Freezing one spin at a time: a lower bound for a 12-site piece of the triangular lattice in the Hubbard model

The sites, with one orbital each, lie on a triangular grid:

   1   2   3   4
 5   6   7   8   9  10
          11      12

The 20 nearest-neighbour bonds are 1–2–3–4, 5–6–7–8–9–10, 1–5, 1–6, 2–6, 2–7, 3–7, 3–8, 4–8, 4–9, 7–11, 8–11, 9–12 and 10–12. The Hamiltonian is H = −t Σ hᵢⱼ + U Σ nᵢ↑nᵢ↓, where hᵢⱼ = Σσ (c†ᵢσ cⱼσ + h.c.) hops along a bond. Here t = 1 and U = 2, so energies are in units of t.

We bound E₀, the lowest energy of this finite lattice model with 10 electrons, from below using only 12×12 matrices.

Bounds are rounded outwards (lower ones down, upper ones up), unless marked “about”. Gaps and percentages come from the printed numbers.

The one-electron levels are −3.7875, −2.6436, −1.8141, −0.6945, −0.4833, 0.6658, 0.7610, 1, 1.3149, 1.6031, 1.9330 and 2.1452, so 10 free electrons close a shell below a gap of 1.1491. Minimizing the one-body part and the interaction separately gives about −18.85. From above, the best determinant found gives −14.609 and a Lanczos vector of spin 0 over 627,264 determinants gives E₀ ≤ −15.203, a correlation energy of 0.594.

Every multiplet has a state with five electrons of each spin. Write H = H↑ + H↓, where H↑ has the up spins' one-body terms and half of the interaction. The down electrons don't move in H↑ (a Falicov–Kimball model), so its minimum is found by freezing them on five sites, raising those by 1, and filling the lowest five levels. H↓ has the same minimum. There are 792 patterns, in 582 symmetry classes, and all were bounded in interval arithmetic in 0.03 s. These are the lowest eight and the highest two. A bond is cut if just one of its ends holds a frozen electron.

frozen on | equivalent patterns | bonds cut | moving electrons there | energy ≥
{1, 3, 6, 8, 10} | 2 | 14 | 1.29 | −7.8664
{1, 3, 6, 9, 10} | 2 | 13 | 1.31 | −7.8597
{1, 3, 6, 7, 10} | 2 | 12 | 1.29 | −7.8540
{1, 6, 7, 8, 10} | 2 | 13 | 1.32 | −7.8517
{1, 6, 8, 9, 10} | 2 | 12 | 1.34 | −7.8497
{1, 6, 7, 9, 10} | 2 | 12 | 1.34 | −7.8440
{1, 3, 6, 8, 9} | 1 | 14 | 1.33 | −7.8420
{1, 3, 6, 7, 9} | 1 | 14 | 1.32 | −7.8354
{2, 4, 7, 8, 11} | 1 | 9 | 1.93 | −7.2853
{2, 3, 4, 7, 11} | 1 | 8 | 1.95 | −7.2573

With {1, 3, 6, 8, 10} frozen, the filled levels are −3.365, −2.263, −1.411, −0.540 and −0.287, and the next is 1.000. Before rounding, the filled levels add up to the table's first energy, so E₀ ≥ 2×(−7.8664) = −15.7328. That closes 85% of the distance from −18.85 to the upper bound and leaves 89% of the correlation energy.

Nothing yet makes the frozen and the moving electrons share one density, as the two spins do at Sᶻ = 0 in any multiplet. Adding Σ wᵢ(nᵢ↑ − nᵢ↓) to H↑ and subtracting it from H↓ leaves H unchanged, and keeps the halves mirror images. A moving electron now pays wᵢ and a frozen one −wᵢ. The table gives mean densities per spin and site for the pattern above, each rounded on its own, and tuned values of w, with w₁ = 0.

equivalent sites | frozen | moving | trial state | w
1 | 1 | 0.25 | 0.36 | 0
2 | 0 | 0.54 | 0.45 | 0.09
3 | 1 | 0.27 | 0.44 | 0.05
4 | 0 | 0.57 | 0.46 | 0.11
5 | 0 | 0.64 | 0.43 | 0.06
6 | 1 | 0.25 | 0.33 | 0
7 | 0 | 0.43 | 0.43 | 0.09
8 | 1 | 0.29 | 0.42 | 0.06
9 | 0 | 0.42 | 0.39 | 0.05
10, 12 | 1/2 | 0.37 | 0.40 | 0.03
11 | 0 | 0.61 | 0.50 | 0.15

lowest patterns now | bonds cut | filled levels' sum ≥ | Σw over the pattern | energy ≥
{2, 4, 5, 10, 11} | 13 | −7.2490 | 0.44 | −7.6890
{3, 6, 9, 10, 11} | 14 | −7.4071 | 0.28 | −7.6871
{1, 4, 6, 7, 10} | 13 | −7.4567 | 0.23 | −7.6867
{2, 5, 6, 8, 10} | 13 | −7.4467 | 0.24 | −7.6867
{2, 4, 5, 6, 10} | 11 | −7.3961 | 0.29 | −7.6861
{1, 3, 7, 8, 10} | 13 | −7.4538 | 0.23 | −7.6838

So E₀ ≥ 2×(−7.6890) = −15.3780, and the gap shrinks by 67%, to 29% of the correlation energy. For other U and electron numbers N the same steps give:

U | N | a lowest pattern at w = 0 | bonds cut | E₀ ≥ | with tuned w | E₀ ≤ (determinant)
−4 | 10 | {2, 4, 5, 10, 11} | 13 | −30.996 | −30.464 | −28.212
0.5 | 10 | {1, 6, 8, 9, 10} | 12 | −17.969 | −17.848 | −17.783
4 | 10 | {1, 3, 6, 8, 10} | 14 | −13.573 | −13.185 | −10.793
8 | 10 | {1, 4, 7, 10, 12} | 13 | −11.062 | −10.812 | −7.525
16 | 10 | {2, 4, 5, 10, 12} | 11 | −9.300 | −8.942 | −5.495
2 | 4 | {10, 12} | 2 | −12.690 | −12.273 | −12.094
2 | 6 | {4, 5, 11} | 7 | −15.732 | −15.218 | −14.899
2 | 8 | {2, 3, 5, 11} | 10 | −16.172 | −15.945 | −15.289
2 | 12 | {1, 4, 6, 7, 8, 10} | 14 | −13.202 | −12.782 | −11.629
2 | 14 | {2, 4, 7, 8, 9, 10, 12} | 9 | −9.721 | −9.086 | −7.879
2 | 16 | {2, 3, 4, 6, 7, 8, 9, 11} | 5 | −5.198 | −4.206 | −3.359